Raising a lower bound with T1 and T2 operators, a few at a time: 7 electrons in 6 orbitals of the radical anion of fulvene, with one electron added

C₆H₆⁻, the radical anion of fulvene (SMILES C=C1C=CC=C1, with its heavy atoms numbered from the left). Bond lengths in Å: C1–C2, C3–C4 1.38; C2–C3, C2–C6 1.43; C1–H7 1.08. We keep 7 electrons in 6 localized ROHF/6-31G* orbitals of the doublet, and freeze the other 36. Filled in the mean field: 1 = σ(C1–H7), 2 = π(C1–C2), 3 = π(C3–C4). Half filled: 4 = p(C1). Empty: 5 = π*(C3–C2–C6), 6 = σ*(C1–H7).

Let a_p and b_p remove an up and a down electron from orbital p, and E_pq = a_p†a_q + b_p†b_q. Then H = Σ h_pq E_pq + ½ Σ (pq|rs) (E_pq E_rs − δ_qr E_ps) is defined by these rounded integrals, with h_pq = h_qp and (pq|rs) = (qp|rs) = (rs|pq). Any others are set to zero. That can drop small repulsion integrals, apart from their mean field, which we add to h. With that and the rounding, this H is only a model of the active space. Energies are in millihartree.
h11 = −2415, h22 = −1913, h33 = −1562, h44 = −1729, h55 = −1377, h66 = −1526, h16 = −179, h23 = −97, h24 = −173, h25 = 113, h34 = 122, h35 = −53, h45 = −162
(11|11) = 691, (11|22) = 292, (11|33) = 157, (11|44) = 368, (11|55) = 239, (11|66) = 642, (22|22) = 392, (22|33) = 247, (22|44) = 326, (22|55) = 377, (22|66) = 299, (33|33) = 420, (33|44) = 220, (33|55) = 295, (33|66) = 157, (44|44) = 360, (44|55) = 295, (44|66) = 371, (55|55) = 412, (55|66) = 245, (66|66) = 647
(12|12) = 9, (14|14) = 27, (16|16) = 156, (23|23) = 18, (24|24) = 79, (25|25) = 74, (26|26) = 6, (34|34) = 25, (35|35) = 39, (45|45) = 48, (46|46) = 18
(11|24) = 109, (11|34) = −34, (11|45) = 84, (22|16) = 51, (22|23) = 10, (22|25) = −75, (22|34) = −24, (22|35) = 10, (22|45) = 43, (33|16) = 10, (33|23) = 23, (33|24) = −56, (33|25) = 11, (33|34) = 6, (33|35) = 28, (33|45) = −45, (44|16) = 73, (44|24) = 65, (44|25) = −10, (44|34) = −22, (44|45) = 56, (55|16) = 37, (55|23) = 17, (55|24) = −40, (55|25) = −65, (55|34) = −18, (55|35) = 17, (55|45) = 9, (66|24) = 110, (66|34) = −33, (66|45) = 86
(12|14) = 15, (12|15) = 6, (12|26) = 6, (12|46) = 10, (14|15) = 11, (14|26) = 10, (14|46) = 19, (14|56) = 8, (15|46) = 8, (16|23) = −5, (16|24) = 33, (16|34) = −6, (16|45) = 26, (23|24) = −11, (23|34) = −17, (23|35) = 24, (24|25) = 17, (24|34) = −11, (24|35) = −5, (24|45) = 43, (25|45) = −26, (26|46) = 10, (34|35) = −25, (34|45) = −12, (46|56) = 8

Here we add one electron, and keep the same orbitals and geometry.

E₀ is the lowest energy of this finite-basis H for N↑ = 4 up and N↓ = 4 down electrons. Write u_p = a_p†a_p and d_p = b_p†b_p for the occupations. ⟨H⟩ is linear in the moments, the expectation values of normal-ordered products, which make up the reduced density matrices (RDMs). As H is real, we can take the state to be real, so that a product and its adjoint have the same moment. We also average every state over exchanging up and down, so that ⟨d1⟩ = ⟨u1⟩ and so on. Minimizing ⟨H⟩ over all values of the moments that meet a chosen set of necessary conditions is a semidefinite program, and gives a lower bound (the variational 2-RDM method, or bootstrap).

The N-representability conditions that we impose are:
- Sum rules: ⟨(N↑ − 4)X⟩ = ⟨(N↓ − 4)X⟩ = 0, where X is 1, a_p†a_q or b_p†b_q.
- The square O†O has ⟨O†O⟩ ≥ 0 for every real combination O of the operators in a chosen basis, so that their moment matrix ⟨A†B⟩ is positive semidefinite. It has a block for each way of changing N↑ and N↓, up to exchanging them: a†a (with b†b and 1), a†b, aa, ba, a†a†, a†b†, a and a†. Complete blocks give the P (pair), Q (hole pair) and G (particle–hole) conditions.

For a cubic operator O, the three-body terms cancel in the anticommutator {O†, O} = O†O + OO†, which we take as its square. So ⟨{O†, O}⟩ ≥ 0 is one more condition on the same moments (Erdahl). Cubic operators in the basis get blocks of their own, with entries ⟨{A†, B}⟩. The blocks are a†aa (with b†ba) and b†aa, which if complete give the T2 condition, and aaa and baa, which give T1. As in the T2′ condition, block a†aa can also take linear operators L′ and L″, through ⟨(O + L′)†(O + L′) + (O + L″)(O + L″)†⟩ ≥ 0.

This H is small enough to diagonalize, so we do that first. To make a trial state, we take the main kets of the exact lowest state, and optimize and round their amplitudes. This trial state, which we don't normalize, gives an upper bound. In its kets, pq creates the singlet pair a_p†b_q† + a_q†b_p†, and pp creates a_p†b_p†.
ψ = 1000|11 22 33 44⟩ − 132|11 22 33 45⟩ − 82|22 33 44 66⟩ − 73|11 33 44 55⟩ − 50|16 22 33 44⟩ − 49|11 22 33 55⟩ + 48|11 25 33 44⟩ − 20|11 22 44 55⟩ − 20|11 24 33 55⟩ − 13|11 22 33 66⟩ + 13|22 33 45 66⟩ − 11|11 22 35 44⟩ + 11|14 22 33 56⟩ − 7|11 22 34 55⟩ + 7|11 24 33 66⟩ + 6|33 44 55 66⟩ + 5|16 22 33 55⟩ − 5|16 25 33 44⟩ − 4|11 33 44 66⟩ + 4|16 24 33 55⟩ + 4|22 33 55 66⟩ − 4|25 33 44 66⟩ + 3|16 33 44 55⟩ − 2|16 22 33 45⟩ + 2|16 22 44 55⟩ + 2|22 44 55 66⟩ − |11 25 33 66⟩ + |16 22 35 44⟩ + |24 33 55 66⟩
Its energy is U ≈ −7298.959, and its correlation energy, counted from the determinant of its most occupied natural orbitals, is 26. The orbitals hold 1.98, 1.98, 2.00, 1.96, 0.06 and 0.02 electrons. By the gap we mean U minus the lower bound, and by a gain or loss a rise or fall of the lower bound. We also use E₀ to judge our progress and decide when to stop.

We start with every linear and quadratic operator in the basis. The bound is then −7299.954.

At each step we look for single operators or small groups that would rule out the current minimizer, and shortlist them, mainly by cheap estimates that use ψ. We try each candidate by solving again, and keep the one that raises the bound most per operator. Those that we show or work through are picked afterwards: the winner, and a sample that favours large gains and violations. Choices are made before rounding, and ties or very near ties are broken arbitrarily. Gains, losses and computed bounds follow from the rounded gaps, so a very small gain or loss shows as zero. Moments, matrix entries, weights and other diagnostics are each rounded from unrounded values, so they can disagree in the last digits, or show as zero when small. Numbers are computed in floating point unless they are called proved. Proved bounds are rounded outwards, and the windows between them come from the printed numbers, as do percentages. By the minimizer we mean the optimal moments, taken near their analytic centre if they aren't unique.

In tables, O combines the new operators, and perhaps some already in the basis, so that its square has a negative average at the minimizer.

Step 1, showing only what we keep:
step | gap | add | O | ⟨{O†, O}⟩ | in ψ | gain
1 | 0.995 | b5†a6a1 | b5†a6a1 | −0.00040 | 0.00027 | 0.053

The dual solution is a certificate: it writes ⟨H⟩ as the bound plus nonnegative terms, such as weighted squares. A term's slack is its value in ψ, so the slacks add up to the gap and show where the bound, or ψ, falls short. In a tight certificate, an operator's square can therefore have a large weight only if the operator nearly annihilates ψ. A certificate's split into squares isn't unique, so squares that we quote in different places can come from different splits.

Step 2. The gap is 0.942. We try 35 candidates, and show 5.
Slack in each block or other part of the certificate, leaving out any that rounds to zero: a†a 0.52, a†b 0.08, ba 0.06, a†a† 0.07, a†b† 0.14, b†aa 0.07.
Terms with most slack, taking at most one from each block: the square of a4†a1 + b4†b1 + 0.71 a5†a6 + 0.71 b5†b6 + … with weight 65 has 0.28; the square of b5†a6a1 with weight 258 has 0.07; the square of a1†a6† + 0.22 a4†a5† − 0.13 a2†a5† − 0.07 a3†a5† + … with weight 716 has 0.06.
The off-diagonal moments that lower the minimizer's energy most, relative to ψ, are ⟨a4†b4†b5a5⟩ = −0.052 (−0.047 in ψ; coefficient 96 in ⟨H⟩, counting every term with this moment), ⟨a1†b4†b5a6⟩ = −0.018 (−0.014 in ψ; coefficient 104 in ⟨H⟩) and ⟨a2†a5⟩ = 0.0392 (0.0402 in ψ; coefficient 452 in ⟨H⟩).
Gains from some candidates: a4†a6a1, a5†a6a1, b4†b1a1 and b5†b6a1 → 0.087; a5†a6a1, b4†b1a1 and b5†b6a1 → 0.060; b1†a6a1, b5†a6a4 and b6†a6a1 → 0.050; b5†a5a1, b5†a6a4 and b6†a6a1 → 0.045; b6a5a1, b4a6a1, b5a6a1 and b6a6a4 → 0.050.
A larger group can help where its members can't. So when progress is slow, we may also add many of a block's operators at once, and repeatedly drop those that the certificate needs least. Of the groups along the way that are small enough for one step (never over 14) and keep over 15% of the gain that the pruning starts with, we take the one that gains most per operator. Blocks that are hardly violated or lack fewer than four operators are left out. A dash means that the operators added gain too little to be worth pruning, or that pruning left no such group. In blocks a†aa, b†aa and baa the pruning starts from only 64 of the missing operators.
block | lowest eigenvalue if complete | missing operators | gain from all | group left by pruning | its gain | per operator
a†aa | −0.0022 | 318 | 0.912 | – | – | –
b†aa | −0.00095 | 89 | 0.847 | b1†a4a1, b1†a5a1, b1†a6a2, b1†a6a4, b2†a6a1, b2†a5a4, b4†a6a1, b4†a5a4, b5†a4a2, b6†a2a1, b6†a4a1 | 0.485 | 0.044
baa | −0.0010 | 90 | 0.749 | b1a2a1, b1a4a1, b6a5a1, b2a6a1, b4a6a1, b5a6a1, b2a4a2, b4a4a2, b6a6a2, b3a4a3, b5a5a4, b6a6a4, b6a6a5 | 0.374 | 0.029
We keep b1†a4a1, b1†a5a1, b1†a6a2, b1†a6a4, b2†a6a1, b2†a5a4, b4†a6a1, b4†a5a4, b5†a4a2, b6†a2a1 and b6†a4a1.

Steps 3 and 4, showing only what we keep:
step | gap | add | O | ⟨{O†, O}⟩ | in ψ | gain
3 | 0.457 | b1†a6a5 | b4†a5a4 − 0.7 b4†a6a1 − 0.27 b1†a6a4 + 0.2 b2†a5a4 − 0.1 b1†a6a2 + 0.03 b1†a6a5 | −0.00010 | 0.00016 | 0.042
4 | 0.415 | b6†a5a1 | b4†a6a1 + 0.9 b1†a5a1 − 0.3 b1†a4a1 + 0.3 b1†a6a4 + 0.1 b1†a6a2 − 0.1 b6†a5a1 | −0.000094 | 0.000089 | 0.029

Step 5. The gap is 0.386. We try 30 candidates, and show 6.
add | O | ⟨{O†, O}⟩ | in ψ | gain
b2†b6a2, b2†b6a4 | b2†b6a2 + 0.4 b2†b6a4 | −0.00019 | 0.00019 | 0.011
b2†a4a2 | b2†a4a2 − 0.7 b1†a4a1 + 0.05 b5†a4a2 + 0.04 b6†a4a1 | −0.00017 | 0.00012 | 0.019
b4†a4a2 | b4†a5a4 − 0.5 b2†a6a1 + 0.4 b4†a4a2 − 0.2 b1†a6a4 − 0.075 b5†a4a2 + 0.026 b1†a6a5 | −0.000037 | 0.00014 | 0.023
b6†a6a5 | b6†a6a5 + 0.8 b4†a5a4 + 0.2 b2†a5a4 + 0.05 b1†a6a5 | −0.00041 | 0.00017 | 0.026
b4†a5a2 | b4†a5a2 − 0.8 b4†a6a1 − 0.05 b5†a4a2 + 0.02 b6†a2a1 + 0.01 b6†a4a1 | −0.00012 | 0.00010 | 0.026
b6†a6a4 | b4†a5a4 + 0.9 b1†a4a1 − 0.8 b6†a6a4 + 0.4 b1†a5a1 + 0.03 b1†a6a5 − 0.02 b5†a4a2 | −0.00027 | 0.00023 | 0.019
We keep b6†a6a5, which takes two electrons from π*(C3–C2–C6) and σ*(C1–H7) and puts one into σ*(C1–H7).

Step 6. The gap is 0.360. We try 26 candidates, and show 3.
add | O | ⟨{O†, O}⟩ | in ψ | gain
b4†a5a2 | b4†a5a2 − 0.8 b4†a6a1 − 0.05 b5†a4a2 + 0.02 b6†a2a1 + 0.01 b6†a4a1 | −0.00010 | 0.00010 | 0.025
b5†a5a4 | b6†a6a5 + 0.8 b5†a5a4 + 0.2 b1†a6a4 − 0.1 b6†a5a1 + 0.04 b5†a4a2 + 0.03 b1†a6a5 | −0.00022 | 0.00024 | 0.009
b5†a5a4, b6†a6a4 | b5†a5a4 + 0.9 b6†a6a5 − 0.7 b6†a6a4 − 0.2 b6†a5a1 + 0.05 b1†a6a5 + 0.05 b5†a4a2 | −0.00059 | 0.00066 | 0.024
We keep b4†a5a2, which takes two electrons from π(C1–C2) and π*(C3–C2–C6) and puts one into p(C1). To see why b4†a5a2 and b5†a4a2 go together, note that b4†a5a2|11 22 33 55⟩ = −b5†a4a2|11 22 33 44⟩. These kets have amplitudes −49 and 1000 in ψ, so they cancel in b4†a5a2 − 0.049 b5†a4a2. Its square averages to 0.00019 in ψ, against 0.0025 for b4†a5a2 alone. The new certificate has b4†a5a2 in the square of b2†a6a1 − 0.78 b4†a5a2 + 0.67 b2†a5a4 + 0.61 b4†a6a1 + …, with weight 197.

Step 7. The gap is 0.335. We try 29 candidates, and show 11.
Slack by part: a†a 0.113, a†b 0.034, ba 0.040, a†a† 0.018, a†b† 0.043, b†aa 0.087.
Terms with most slack: the square of a1†a6 + b1†b6 + 0.42 a4†a5 − 0.67 + … with weight 263 has 0.038; the square of b4†a6a1 − 0.94 b5†a6a1 + 0.74 b2†a6a1 − 0.72 b4†a5a2 + … with weight 137 has 0.034.
For A = b2†a5a2, B = b1†a5a1, C = b4†a5a2 and D = b1†a6a4,
⟨{A†, A}⟩ = ⟨u2⟩ + ⟨u2u5⟩ − ⟨u2d2⟩ − ⟨u2d5⟩ = 0.00037
⟨{A†, B}⟩ = −⟨a1†b2†b1a2⟩ = 0.00020, ⟨{B†, B}⟩ = ⟨u1⟩ + ⟨u1u5⟩ − ⟨u1d1⟩ − ⟨u1d5⟩ = 0.00300
⟨{A†, C}⟩ = ⟨a2†a4⟩ − ⟨d2a2†a4⟩ − ⟨d5a2†a4⟩ = −0.00111, ⟨{B†, C}⟩ = −⟨a1†b2†b1a4⟩ = −0.00003, ⟨{C†, C}⟩ = ⟨u4⟩ + ⟨u2u5⟩ − ⟨u2d4⟩ − ⟨u4d5⟩ = 0.00271
⟨{A†, D}⟩ = 0, ⟨{B†, D}⟩ = ⟨a1†a5†a6a4⟩ = −0.0083, ⟨{C†, D}⟩ = 0, ⟨{D†, D}⟩ = ⟨u1⟩ − ⟨u1d4⟩ − ⟨u1d6⟩ + ⟨u4u6⟩ = 0.026
So O = A − 0.4B + 0.4C − 0.1D has ⟨{O†, O}⟩ = −0.00016, against 0.00016 in ψ.
Adding b2†a5a2 gains 0.028.
Gains from other candidates: b2†a3a2 → 0.008; b3†a5a4 → 0.007; b4†a4a3 → 0.022; b4†a5a3 → 0.017; b5†a5a2 → 0.011; b5†a4a3 → 0.021; b5†a5a3 → 0.024; b5†a5a4 → 0.014; b6†a6a2 → 0.022; b6†a6a4 → 0.012.
We keep b2†a5a2, which takes two electrons from π(C1–C2) and π*(C3–C2–C6) and puts one into π(C1–C2). The new certificate has b2†a5a2 in the square of b4†a5a2 + 0.8 b2†a5a2 − 0.77 b4†a6a1 − 0.7 b2†a6a1 + …, with weight 142.

Step 8. The gap is 0.307. We try 28 candidates, and show 6.
add | O | ⟨{O†, O}⟩ | in ψ | gain
b2†a5a3 | b4†a5a2 + 0.8 b2†a5a2 − 0.1 b2†a5a3 − 0.035 b5†a4a2 + 0.01 b6†a2a1 | −0.000072 | 0.000016 | 0.015
b4†a3a2 | b4†a5a2 + 0.8 b2†a5a2 + 0.1 b4†a3a2 − 0.035 b5†a4a2 + 0.01 b6†a2a1 | −0.000071 | 0.000073 | 0.016
b5†a3a2 | b4†a5a2 + 0.8 b2†a5a2 − 0.035 b5†a4a2 + 0.01 b5†a3a2 + 0.01 b6†a2a1 | −0.000084 | 0.000024 | 0.016
b5†a5a4 | b6†a6a5 + 0.8 b5†a5a4 + 0.2 b1†a6a4 − 0.1 b6†a5a1 + 0.04 b5†a4a2 + 0.03 b1†a6a5 | −0.00019 | 0.00024 | 0.015
b5†a5a4, b6†a6a4 | b1†a4a1 + b5†a5a4 − 0.8 b6†a6a4 + 0.2 b1†a6a4 + 0.05 b5†a4a2 | −0.00046 | 0.00057 | 0.024
b6†a6a2 | (no short one found with round coefficients and a sizeable violation) | – | – | 0.021
We keep b6†a6a2, which takes two electrons from π(C1–C2) and σ*(C1–H7) and puts one into σ*(C1–H7). Note that b6†a6a2|16 22 33 44⟩ = −b6†a2a1|11 22 33 44⟩. These kets have amplitudes −50 and 1000 in ψ, so they cancel in b6†a6a2 − 0.05 b6†a2a1. Its square averages to 0.00061 in ψ, against 0.0027 for b6†a6a2 alone. The new certificate has b6†a6a2 in the square of b1†a4a1 − 0.94 b1†a5a1 − 0.92 b5†a6a1 − 0.55 b1†a6a4 + 0.44 b6†a6a2 + …, with weight 99, and its cross terms with b6†a6a2 supply 48 of the coefficient 132 of ⟨a1†b2†b4a6⟩ in ⟨H⟩.

Step 9. The gap is 0.286. We try 28 candidates, and show 5.
add | O | ⟨{O†, O}⟩ | in ψ | gain
b3†a5a2 | b2†a5a2 + b4†a5a2 + 0.4 b3†a5a2 − 0.03 b5†a4a2 + 0.01 b6†a2a1 | −0.000057 | 0.000041 | 0.009
b4†a3a2 | b4†a5a2 + 0.84 b2†a5a2 + 0.08 b4†a3a2 − 0.03 b5†a4a2 + 0.01 b6†a2a1 | −0.000066 | 0.000041 | 0.018
b5†a4a3 | b4†a5a4 + 0.5 b1†a5a1 + 0.27 b2†a5a4 − 0.03 b6†a5a1 + 0.02 b1†a6a5 − 0.01 b5†a4a3 | −0.000035 | 0.000058 | 0.021
b5†a5a4 | b1†a4a1 + 0.9 b5†a5a4 + 0.4 b6†a6a5 + 0.2 b1†a6a4 + 0.04 b5†a4a2 − 0.04 b6†a4a1 | −0.00021 | 0.00021 | 0.014
b5†a5a4, b6†a6a4 | b1†a4a1 + b5†a5a4 − 0.7 b6†a6a4 + 0.2 b1†a6a4 + 0.05 b5†a4a2 | −0.00039 | 0.00050 | 0.020
We keep b5†a4a3, which takes two electrons from π(C3–C4) and p(C1) and puts one into π*(C3–C2–C6).

Step 10. The gap is 0.265. We try 24 candidates, and show 3.
add | O | ⟨{O†, O}⟩ | in ψ | gain
b4†a4a2 | (no short one found with round coefficients and a sizeable violation) | – | – | 0.015
b5†a5a4 | b5†a5a4 + 0.9 b1†a4a1 + 0.1 b1†a6a4 + 0.05 b5†a4a2 − 0.04 b6†a4a1 − 0.01 b5†a4a3 | −0.00010 | 0.000072 | 0.012
b5†a5a4, b6†a6a4 | b1†a4a1 + 0.9 b5†a5a4 − 0.8 b6†a6a4 + 0.1 b1†a6a4 + 0.04 b5†a4a2 | −0.00025 | 0.00043 | 0.017
We keep b4†a4a2, which takes two electrons from π(C1–C2) and p(C1) and puts one into p(C1).

Step 11. The gap is 0.250. We try 25 candidates, and show 2.
Slack by part: a†a 0.090, a†b 0.012, ba 0.030, a†a† 0.020, a†b† 0.040, b†aa 0.058.
Terms with most slack: the square of a1†a6 + b1†b6 + 0.32 a4†a5 − 0.51 + … with weight 293 has 0.033; the square of b5†a6a1 + 0.78 b4†a5a2 − 0.7 b2†a6a1 − 0.68 b4†a6a1 + … with weight 169 has 0.025.
add | O | ⟨{O†, O}⟩ | in ψ | gain
b1†a2a1 | b4†a6a1 − 0.73 b1†a2a1 + 0.57 b4†a4a2 − 0.3 b1†a4a1 − 0.075 b5†a4a2 + 0.03 b6†a2a1 | −0.000090 | 0.00016 | 0.019
b5†a5a4 | b5†a5a4 + 0.9 b1†a4a1 + 0.1 b1†a6a4 + 0.05 b5†a4a2 − 0.04 b6†a4a1 − 0.01 b5†a4a3 | −0.00014 | 0.000072 | 0.010
We keep b1†a2a1, which takes two electrons from σ(C1–H7) and π(C1–C2) and puts one into σ(C1–H7). Note that b1†a2a1|16 22 33 44⟩ = −b6†a2a1|11 22 33 44⟩. These kets have amplitudes −50 and 1000 in ψ, so they cancel in b1†a2a1 − 0.05 b6†a2a1. Its square averages to 0.00061 in ψ, against 0.0027 for b1†a2a1 alone. The new certificate has b1†a2a1 in the square of b1†a2a1 + 0.97 b1†a4a1 − 0.92 b4†a4a2 − 0.91 b4†a6a1 + …, with weight 57, and its cross terms with b1†a2a1 supply 110 of the coefficient 376 of ⟨u1a2†a4⟩ in ⟨H⟩.

Step 12. The gap is 0.231. We try 25 candidates, and show 2.
add | O | ⟨{O†, O}⟩ | in ψ | gain
b4†a3a2 | (no short one found with round coefficients and a sizeable violation) | – | – | 0.010
b5†a5a4 | b5†a5a4 + 0.9 b1†a4a1 + 0.1 b1†a6a4 + 0.05 b5†a4a2 − 0.04 b6†a4a1 − 0.01 b5†a4a3 | −0.00013 | 0.000072 | 0.007
We keep b4†a3a2, which takes two electrons from π(C1–C2) and π(C3–C4) and puts one into p(C1). Since b4†a3a2 puts an electron into the nearly full p(C1), and its adjoint puts an electron into the nearly full π(C3–C4), both nearly annihilate ψ, and its square averages to only 0.019 there.

Step 13. The gap is 0.221. We try 25 candidates, and show 4.
The minimizer has ⟨a5†b6†b5a6⟩ = −0.0001 (0.0003 in ψ; coefficient 0 in ⟨H⟩) and ⟨u6⟩ = 0.01007 (0.00975 in ψ). For A = b5a6a1, B = b6a5a1 and C = b6a6a4,
⟨{A†, A}⟩ = 1 − ⟨u1⟩ − ⟨u5⟩ − ⟨u6⟩ + ⟨u1u6⟩ + ⟨u1d5⟩ + ⟨u5d6⟩ = 0.00046
⟨{A†, B}⟩ = ⟨a5†b6†b5a6⟩ = −0.000139, ⟨{B†, B}⟩ = 1 − ⟨u1⟩ − ⟨u5⟩ − ⟨u6⟩ + ⟨u1u5⟩ + ⟨u1d6⟩ + ⟨u5d6⟩ = 0.00321
⟨{A†, C}⟩ = ⟨a1†b5†b6a4⟩ = −0.00131, ⟨{B†, C}⟩ = ⟨a1†a5†a6a4⟩ = −0.00811, ⟨{C†, C}⟩ = 1 − ⟨u4⟩ − 2⟨u6⟩ + ⟨u4u6⟩ + ⟨u4d6⟩ + ⟨u6d6⟩ = 0.0255
So O = A + 0.8B + 0.3C has ⟨{O†, O}⟩ = −0.000092, against 0.00020 in ψ.
Adding b6a5a1, b5a6a1 and b6a6a4 gains 0.000.
Other candidates:
add | O | ⟨{O†, O}⟩ | in ψ | gain
b2†a4a2 | (no short one found with round coefficients and a sizeable violation) | – | – | 0.009
b5†a5a4 | b5†a5a4 + 0.9 b1†a4a1 + 0.1 b1†a6a4 + 0.05 b5†a4a2 − 0.04 b6†a4a1 − 0.01 b5†a4a3 | −0.000085 | 0.000072 | 0.007
b5†a5a4, b6†a6a4 | b1†a4a1 + b5†a5a4 − 0.8 b6†a6a4 + 0.1 b1†a6a4 + 0.05 b5†a4a2 | −0.00029 | 0.00050 | 0.012
We keep b2†a4a2, which takes two electrons from π(C1–C2) and p(C1) and puts one into π(C1–C2).

Step 14. The gap is 0.212. We try 21 candidates, and show 4.
Gains from some candidates: b3†a4a2 → 0.000; b4†a4a3 → 0.001; b5†a5a4 → 0.005; b6†a6a4 → 0.004.
We again add many operators at once and prune them. In blocks a†aa, b†aa and baa the pruning starts from only 64 of the missing operators.
block | lowest eigenvalue if complete | missing operators | gain from all | group left by pruning | its gain | per operator
a†aa | −0.00088 | 318 | 0.182 | – | – | –
b†aa | −0.00037 | 67 | 0.117 | b2†a6a5, b3†a6a4, b4†a4a1, b4†a5a1, b4†a6a5, b5†a2a1, b5†a6a4, b5†a6a5 | 0.040 | 0.0050
baa | −0.00030 | 90 | 0.097 | b1a2a1, b1a4a1, b2a4a2, b4a4a2, b6a6a2, b3a4a3, b5a4a3, b4a5a4, b5a5a4, b6a6a4, b6a6a5 | 0.044 | 0.0040
We keep b5†a5a4, which takes two electrons from p(C1) and π*(C3–C2–C6) and puts one into π*(C3–C2–C6).

Step 15. The gap is 0.207. We try 19 candidates, and show 4.
Gains from some candidates: b3†a3a2 → 0.001; b3†a5a3 → 0.000; b5†a5a2 → 0.004; b6†a6a4 → 0.003.
We again add many operators at once and prune them. In blocks a†aa, b†aa and baa the pruning starts from only 64 of the missing operators.
block | lowest eigenvalue if complete | missing operators | gain from all | group left by pruning | its gain | per operator
a†aa | −0.00071 | 318 | 0.177 | – | – | –
b†aa | −0.00029 | 66 | 0.112 | b2†a6a5, b3†a6a5, b4†a4a1, b4†a5a1, b4†a6a5, b5†a2a1, b5†a6a4, b5†a6a5 | 0.050 | 0.0063
baa | −0.00028 | 90 | 0.105 | b1a2a1, b1a4a1, b2a4a2, b4a4a2, b6a6a2, b3a4a3, b4a5a4, b5a5a4, b6a6a4, b6a6a5 | 0.036 | 0.0036
We keep b2†a6a5, b3†a6a5, b4†a4a1, b4†a5a1, b4†a6a5, b5†a2a1, b5†a6a4 and b5†a6a5.

Step 16. The gap is 0.157. We try 28 candidates, and show 1.
Slack by part: a†a 0.037, a†b 0.004, ba 0.031, a†a† 0.008, a†b† 0.028, b†aa 0.049.
add | O | ⟨{O†, O}⟩ | in ψ | gain
b6†a6a4 | (no short one found with round coefficients and a sizeable violation) | – | – | 0.006
We keep b6†a6a4, which takes two electrons from p(C1) and σ*(C1–H7) and puts one into σ*(C1–H7).

Step 17. The gap is 0.151. We try 28 candidates, and show 1.
add | O | ⟨{O†, O}⟩ | in ψ | gain
b5†a5a2 | (no short one found with round coefficients and a sizeable violation) | – | – | 0.005
We keep b5†a5a2, which takes two electrons from π(C1–C2) and π*(C3–C2–C6) and puts one into π*(C3–C2–C6). Note that b5†a5a2|11 22 33 45⟩ = b5†a4a2|11 22 33 44⟩. These kets have amplitudes −132 and 1000 in ψ, so they cancel in b5†a5a2 + 0.13 b5†a4a2. Its square averages to 0.00067 in ψ, against 0.017 for b5†a5a2 alone. The new certificate has b5†a5a2 in the square of b2†a5a2 − 0.96 b4†a5a2 + 0.87 b2†a6a1 + 0.31 b5†a5a2 + …, with weight 149, and its cross terms with b5†a5a2 supply 89 of the coefficient 172 of ⟨d2a4†a5⟩ in ⟨H⟩.

Step 18. The gap is 0.146. We try 24 candidates, and show 1.
Terms with most slack: the square of a1†a6 + b1†b6 + 0.36 a4†a5 − 0.52 + … with weight 251 has 0.026; the square of b5a5 + 0.28 b6a6 + 0.13 b5a4 + 0.13 b4a5 + … with weight 136 has 0.020; the square of b1†a5a1 + 0.79 b5†a6a1 + 0.55 b2†a5a2 − 0.49 b1†a4a1 + … with weight 205 has 0.019.
add | O | ⟨{O†, O}⟩ | in ψ | gain
b5†a6a2 | (no short one found with round coefficients and a sizeable violation) | – | – | 0.004
We keep b5†a6a2, which takes two electrons from π(C1–C2) and σ*(C1–H7) and puts one into π*(C3–C2–C6). Since b5†a6a2 takes an electron from the nearly empty σ*(C1–H7), and its adjoint puts an electron into the nearly full π(C1–C2), both nearly annihilate ψ, and its square averages to only 0.014 there. The new certificate has b5†a6a2 in the square of b5†a6a5 + 0.17 b5†a6a4 + 0.12 b4†a6a5 − 0.019 b5†a6a2 + …, with weight 399.

With 35 operators added, the bound is −7299.101 and the gap is 0.142. We stop here, after trying two more steps and undoing them, because they gain little per operator. The first one's best candidate, b5†a3a2, would gain only 0.002. Adding many operators at once and pruning them gives no better small group.

Gains from completing one block: a†aa → 0.112; b†aa → 0.047; aaa → 0.000; baa → 0.059.
Completing every cubic block would leave a gap of 0.030.

To see which of the first 17 choices still matter, we take each out of the final basis in turn:
operators | gain when added | loss if removed now
b5†a6a1 | 0.053 | 0.048
b1†a4a1, b1†a5a1, b1†a6a2, b1†a6a4, b2†a6a1, b2†a5a4, b4†a6a1, b4†a5a4, b5†a4a2, b6†a2a1, b6†a4a1 | 0.485 | 0.703
b1†a6a5 | 0.042 | 0.044
b6†a5a1 | 0.029 | 0.044
b6†a6a5 | 0.026 | 0.016
b4†a5a2 | 0.025 | 0.040
b2†a5a2 | 0.028 | 0.014
b6†a6a2 | 0.021 | 0.011
b5†a4a3 | 0.021 | 0.018
b4†a4a2 | 0.015 | 0.007
b1†a2a1 | 0.019 | 0.011
b4†a3a2 | 0.010 | 0.010
b2†a4a2 | 0.009 | 0.007
b5†a5a4 | 0.005 | 0.001
b2†a6a5, b3†a6a5, b4†a4a1, b4†a5a1, b4†a6a5, b5†a2a1, b5†a6a4, b5†a6a5 | 0.050 | 0.056
b6†a6a4 | 0.006 | 0.006
b5†a5a2 | 0.005 | 0.005

Call an orbital full if it holds over 1.5 electrons in ψ, empty if under 0.5, and otherwise half-full. This is what the bound loses when a whole class of operators is taken out of the basis, leaving aside the constant and any linear operators:
takes electrons from | puts them into | operators | loss
full, full | full | 6 | 0.066
empty, full | full | 10 | 0.629
empty, empty | full | 4 | 0.093
full, full | empty | 5 | 0.127
empty, full | empty | 8 | 0.205
empty, empty | empty | 2 | 0.078

The sum-of-squares certificate for the conditions that we chose, rounded to rational numbers and verified in exact arithmetic, proves E₀ ≥ −7299.101. These are some of its main squares:
weight | operator | slack
520 | b1†a5a1 + 0.53 b2†a6a1 + 0.36 b1†a6a4 + 0.34 b2†a5a4 + … | 0.013
399 | b5†a6a5 + 0.17 b5†a6a4 + 0.12 b4†a6a5 − 0.11 b4†a5a1 + … | 0.005
389 | b2†a5a2 + 0.5 b5†a6a1 − 0.4 b4†a6a1 − 0.37 b2†a5a4 + … | 0.006
299 | b4†a6a1 − 0.82 b2†a5a4 − 0.65 b4†a5a4 − 0.36 b2†a6a1 + … | 0.004
242 | b4†a5a2 − 0.9 b2†a6a1 + 0.41 b5†a6a1 + 0.35 b6†a6a5 + … | 0.008
129 | b4†a5a4 + 0.7 b2†a5a4 + 0.46 b6†a6a5 + 0.2 b4†a4a2 + … | 0.002
Note that (b5†a6a5)†|11 22 33 45⟩ = (b4†a6a5)†|11 22 33 44⟩. These kets have amplitudes −132 and 1000 in ψ, so they cancel in the adjoint of b5†a6a5 + 0.13 b4†a6a5. Its square averages to 0.0026 in ψ, against 0.019 for b5†a6a5 alone.

With the trial state, we have proved −7299.101 ≤ E₀ ≤ −7298.958, a window of 0.143, or 0.55% of ψ's correlation energy. Our earlier diagonalization gave E₀ ≈ −7298.986, so the lower bound is off by 0.115 and the upper by 0.028.